Entropy of the five-colouring problem on a two-dimensional net with coordination 4

The infinite net has sites A, B and C in each cell (x,y). The bonds are A–B, A–B(−1,0), A–C, A–C(0,−1), B–C, B–C(0,−1) and their translates, where a bare letter means cell 0. Each site has one of the colours a, b, c, d, e, and δᵢⱼ is 1 for equal colours and 0 otherwise. The Boltzmann weight has a factor (1 − δᵢⱼ) for each bond. Z sums these weights on a box of N sites with free boundaries. Bound p = lim (ln Z)/N, the entropy per site.

Bounds are rounded outwards (lower ones down, upper ones up). Gaps and percentages come from the printed numbers.

Give the states a, b, c, d, e independent probabilities (0, 0, 0, 1, 0) on A; (1/2, 0, 0, 0, 1/2) on B; (0, 1/2, 1/2, 0, 0) on C, which breaks no exclusion. No state has an entropy above p, so p ≥ 0.4620.

Order the sites by y, then x, then letter, and write the weight as a product of one factor W per site, which depends on that site and on a few earlier ones, its shield. Summing over the last site turns its W into a number R(shield), and so on backwards, so each site multiplies Z by between min R and max R. Moving a positive factor from some sites in one W to their translates in another leaves p unchanged, and can make R more even. Each site is numbered 0, and its shield 1, 2, … is the first k of its list.
A: B(−1,0), C(0,−1), C(1,−1), C(−1,0), C(2,−1), C(−2,0), C(3,−1)
B: A, C(0,−1), C(1,−1), C(−1,0), C(2,−1), C(−2,0), C(3,−1)
C: B, A, C(−1,0), C(1,−1), C(−2,0), C(2,−1), C(−3,0)
Shield states are listed up to permuting the colours. States that break an exclusion within the shield cannot occur, and are left out.

With nothing moved, only the sites that interact with site 0 matter.
A: W = (1 − δ₀₁)(1 − δ₀₂), so R(aa) = 4, R(ab) = 3.
B: With the exclusion already obeyed on 1–2, W = (1 − δ₀₁)(1 − δ₀₂), and R = 3 always.
C: With the exclusion already obeyed on 1–2, W = (1 − δ₀₁)(1 − δ₀₂), and R = 3 always.
Hence 3 × 3 × 3 ≤ e^(3p) ≤ 4 × 3 × 3, and 1.098 ≤ p ≤ 1.195.

At k = 3, move factors from 1,2 of A to 0,3 of B; 2,3 of A to 3,0 of C; 1,3 of B to 0,3 of A and 2,3 of B to 3,0 of C.
A: W = (1 − δ₀₁)(1 − δ₀₂) · (10/13)^δ₁₂ · (29/30)^δ₂₃ · (10/11)^δ₀₃, so R(aaa) = 4×29/39 = 116/39, R(aab) = 100/143 + 3×10/13 = 430/143, R(aba) = 3, R(abb) = 3×29/30 = 29/10, R(abc) = 10/11 + 2 = 32/11.
B: With the exclusion already obeyed on 1–2, W = (1 − δ₀₁)(1 − δ₀₂) · (13/10)^δ₀₃ · (11/10)^(δ₁₃ + δ₂₃), and R = 3×11/10 = 33/10 always.
C: With the exclusion already obeyed on 1–2, W = (1 − δ₀₁)(1 − δ₀₂) · (30/29)^δ₀₃ · (10/11)^δ₀₃, so R(aba) = R(abb) = 3, R(abc) = 300/319 + 2 = 938/319.
Hence 29/10 × 33/10 × 938/319 ≤ e^(3p) ≤ 430/143 × 33/10 × 3, and 1.112 ≤ p ≤ 1.132.

At k = 5, move factors from 1,2 of A to 0,3 of B; 1,3 of A to 0,5 of B; 2,3 of A to 3,0 of C; 1,3 of B to 0,3 of A; 2,3 of B to 3,0 of C; 2,3 of C to 0,4 of A and 1,3 of C to 0,4 of B.
A: With the exclusion already obeyed on 1–4, W = (1 − δ₀₁)(1 − δ₀₂) · (46/61)^δ₁₂ · (44/45)^(δ₁₃ + δ₂₃) · (46/51)^δ₀₃ · (38/37)^δ₀₄. The 37 sums run from R(abcba) = 0.902 + 2 = 2.902 to R(aabca) = 0.6802 + 0.7745 + 2×0.7541 ≈ 2.963.
B: With the exclusion already obeyed on 1–2, W = (1 − δ₀₁)(1 − δ₀₂) · (61/46)^δ₀₃ · (45/44)^δ₀₅ · (51/46)^(δ₁₃ + δ₂₃) · (38/37)^δ₀₄. The 37 sums run from R(abaaa) = 3×1.1087 ≈ 3.326 to R(abccc) = 1.393 + 2 = 3.393.
C: With the exclusion already obeyed on 1–2, W = (1 − δ₀₁)(1 − δ₀₂) · (45/44)^δ₀₃ · (46/51)^δ₀₃ · (37/38)^(δ₁₃ + δ₂₃), so R(abcaa) = R(abcab) = R(abcac) = R(abcad) = R(abcba) = R(abcbb) = R(abcbc) = R(abcbd) = R(abcca) = R(abccb) = R(abccc) = R(abccd) = R(abcda) = R(abcdb) = R(abcdc) = R(abcdd) = R(abcde) = 345/374 + 2 = 1093/374, and otherwise R = 111/38.
Hence, rounding outwards, 2.901 × 3.326 × 111/38 ≤ e^(3p) ≤ 2.963 × 3.393 × 1093/374, and 1.112 ≤ p ≤ 1.127.

Next, arbitrary moved factors are optimized for each side separately, the lower one by a local search. The upper bound is then the Markov entropy decomposition, which replaces the entropy per site by that of a site given its shield. Gaps are relative to Δ ≈ 1.12, the midpoint of the best bounds.
k | shield states | p ≥ | p ≤ | gap/Δ | time
2 | 4 | 1.098 | 1.195 | 8.7% | 0.2 s
3 | 11 | 1.114 | 1.131 | 1.5% | 0.2 s
4 | 30 | 1.1182 | 1.1261 | 0.71% | 0.4 s
5 | 111 | 1.1199 | 1.1215 | 0.14% | 2 s
6 | 450 | 1.12024 | 1.12094 | 0.063% | 0.3 s
7 | 1,959 | 1.12040 | 1.12057 | 0.015% | 2 s

Adding C(1,−1) for A, C(1,−1) for B and C(−1,0) for C at k = 3 divides the gap by 5.7, while adding C(−1,0) for A, C(−1,0) for B and C(1,−1) for C at k = 4 removes 54% of it. The Bethe approximation, 1.1632, lies 3.8% of Δ above the best upper bound. At k = 6, the upper bound is 1.195 with nothing moved, no better with one-site factors, 1.12197 with pairs, 1.12101 with triples, 1.12095 with four-site factors and 1.12094 with all.